Building the Kantorovich potential of five dipoles on 9 sites of a Lieb lattice

A finite lattice model has five dipoles, at most one per site. The sites are A (1,0), B (3,0), C (0,1), D (1,1), E (2,1), F (3,1), G (4,1), H (1,2), J (3,2):

    A   B
  C D E F G
    H   J

The dipolar pair energy 200/r³ is rounded to w = 200, 71, 25, 18, 9, 7, 6, 3 at squared distances r² = 1, 2, 4, 5, 8, 9, 10, 16. The mean occupations are ρ = A 0.65, B 0.95, C 0.3, D 0.4, E 0.5, F 0.7, G 0.9, H 0.2, J 0.4. A plan is a mixture of configurations (lists of occupied sites) with these means, and V is the least mean repulsion of any plan. No quantum state with these occupations has less.

The pair energies are
   B  C   D   E   F   G   H   J
A 25 71 200  71  18   6  25   9
B     6  18  71 200  71   9  25
C       200  25   7   3  71   6
D           200  25   7 200  18
E               200  25  71  71
F                   200  18 200
G                         6  71
H                            25

Given any potential u on the sites, call a configuration's repulsion minus its sum of u its net energy. If c is the lowest of the 126 net energies, averaging gives V ≥ c + Σ u_i ρ_i. Start from the Hartree potential Σ_{j≠i} w_ij ρ_j, rounded: u = A 187, B 276, C 169, D 378, E 406, F 577, G 257, H 190, J 283. The lowest is BDEGJ, with c = 577 − 276 − 378 − 406 − 257 − 283 = −1023, so V ≥ −1023 + 1575.05 = 552.05.

If every lowest configuration has at most k dipoles in a set S, but ρ(S) > k, raising u on S by δ gains δ(ρ(S) − k), until a fuller configuration ties. Each step scans many sets for an S with a large gain. It lists the configurations that are lowest, then one that ties with them soonest and its present net energy.
1. S = ABFG has ρ = 3.2 but gets 2 from BDEGJ. AEFGH has 3 there, at 640 − 187 − 406 − 577 − 257 − 190 = −977, so δ = 46. Now u = (233, 322, 169, 378, 406, 623, 303, 190, 283), c = −1115, V ≥ 607.25.
2. S = BFG has ρ = 2.55 but gets 2 from AEFGH, BDEGJ. ABFGH has 3 there, at 578 − 233 − 322 − 623 − 303 − 190 = −1093, so δ = 22. Now u = (233, 344, 169, 378, 406, 645, 325, 190, 283), c = −1159, V ≥ 619.35.
3. S = BEF has ρ = 2.15 but gets 2 from ABFGH, AEFGH, BDEGJ. ABEFH has 3 there, at 708 − 233 − 344 − 406 − 645 − 190 = −1110, so δ = 49. Now u = (233, 393, 169, 378, 455, 694, 325, 190, 283), c = −1257, V ≥ 626.7.
4. S = CFJ has ρ = 1.4 but gets 1 from ABEFH, ABFGH, AEFGH, BDEGJ. BCEGJ has 2 there, at 374 − 393 − 169 − 455 − 325 − 283 = −1251, so δ = 6. Now u = (233, 393, 175, 378, 455, 700, 325, 190, 289), c = −1263, V ≥ 629.1.
5. S = ABEFGJ has ρ = 4.1 but gets 4 from ABEFH, ABFGH, AEFGH, BCEGJ, BDEGJ. ABEGJ has 5 there, at 445 − 233 − 393 − 455 − 325 − 289 = −1250, so δ = 13. Now u = (246, 406, 175, 378, 468, 713, 338, 190, 302), c = −1315, V ≥ 630.4.
6. S = ABCDFGJ has ρ = 4.3 but gets at most 4 from ABEFH, ABEGJ, ABFGH, AEFGH, BCEGJ, BDEGJ. ABDFG has 5 there, at 770 − 246 − 406 − 378 − 713 − 338 = −1311, so δ = 4. Now u = (250, 410, 179, 382, 468, 717, 342, 190, 306), c = −1331, V ≥ 631.6.
7. S = BEFG has ρ = 3.05 but gets 3 from ABDFG, ABEGJ, ABFGH, BCEGJ, BDEGJ. BCEFG has 4 there, at 808 − 410 − 179 − 468 − 717 − 342 = −1308, so δ = 23. Now u = (250, 433, 179, 382, 491, 740, 365, 190, 306), c = −1400, V ≥ 632.75.
8. S = FJ has ρ = 1.1 but gets 1 from ABDFG, ABEGJ, ABFGH, BCEFG, BCEGJ, BDEGJ. BDFGJ has 2 there, at 835 − 433 − 382 − 740 − 365 − 306 = −1391, so δ = 9. Now u = (250, 433, 179, 382, 491, 749, 365, 190, 315), c = −1409, V ≥ 633.65.
9. S = ACDEFHJ has ρ = 3.15 but gets 3 from ABDFG, ABEGJ, ABFGH, BCEFG, BCEGJ, BDEGJ, BDFGJ. ABCEF has 4 there, at 694 − 250 − 433 − 179 − 491 − 749 = −1408, so δ = 1. Now u = (251, 433, 180, 383, 492, 750, 365, 191, 316), c = −1412, V ≥ 633.8.

The lowest configurations can now be mixed into ρ, and such a plan attains the bound:
probability | configuration | repulsion | sum of u
0.2 | ABDFG | 25 + 200 + 18 + 6 + 18 + 200 + 71 + 25 + 7 + 200 = 770 | 2182
0.2 | ABFGH | 25 + 18 + 6 + 25 + 200 + 71 + 9 + 200 + 18 + 6 = 578 | 1990
0.1 | ABCEF | 25 + 71 + 71 + 18 + 6 + 71 + 200 + 25 + 7 + 200 = 694 | 2106
0.1 | ABEGJ | 25 + 71 + 6 + 9 + 71 + 71 + 25 + 25 + 71 + 71 = 445 | 1857
0.1 | BCEGJ | 6 + 71 + 71 + 25 + 25 + 3 + 6 + 25 + 71 + 71 = 374 | 1786
0.1 | BDEGJ | 18 + 71 + 71 + 25 + 200 + 7 + 18 + 25 + 71 + 71 = 577 | 1989
0.1 | BDFGJ | 18 + 200 + 71 + 25 + 25 + 7 + 18 + 200 + 200 + 71 = 835 | 2247
0.05 | ACEFG | 71 + 71 + 18 + 6 + 25 + 7 + 3 + 200 + 25 + 200 = 626 | 2038
0.05 | BCEFG | 6 + 71 + 200 + 71 + 25 + 7 + 3 + 200 + 25 + 200 = 808 | 2220
Hence V = 0.2·770 + 0.2·578 + 0.1·694 + 0.1·445 + 0.1·374 + 0.1·577 + 0.1·835 + 0.05·626 + 0.05·808 = 633.8, which is 154.16 below the mean field, Σ_{i<j} w_ij ρ_i ρ_j ≈ 787.96. Relative to that 154.16, the gap was 53% initially, 9.4% after step 2, 2.2% after step 5, 0.68% after step 7 and 0.097% after step 8.

An error in the potential leaves the bound valid, at this price:
change | a lowest configuration | change in c | change in Σ u_i ρ_i | loss
u_B + 5 | ABCEF | −5 | 4.75 | 0.25
u_B − 5 | ACEFG | 0 | −4.75 | 4.75
u_F + 5 | ABCEF | −5 | 3.5 | 1.5
u_F − 5 | ABEGJ | 0 | −3.5 | 3.5
u_E + 5 | ABCEF | −5 | 2.5 | 2.5
u_E − 5 | ABDFG | 0 | −2.5 | 2.5
u_J + 5 | ABEGJ | −5 | 2 | 3
u_J − 5 | ABCEF | 0 | −2 | 2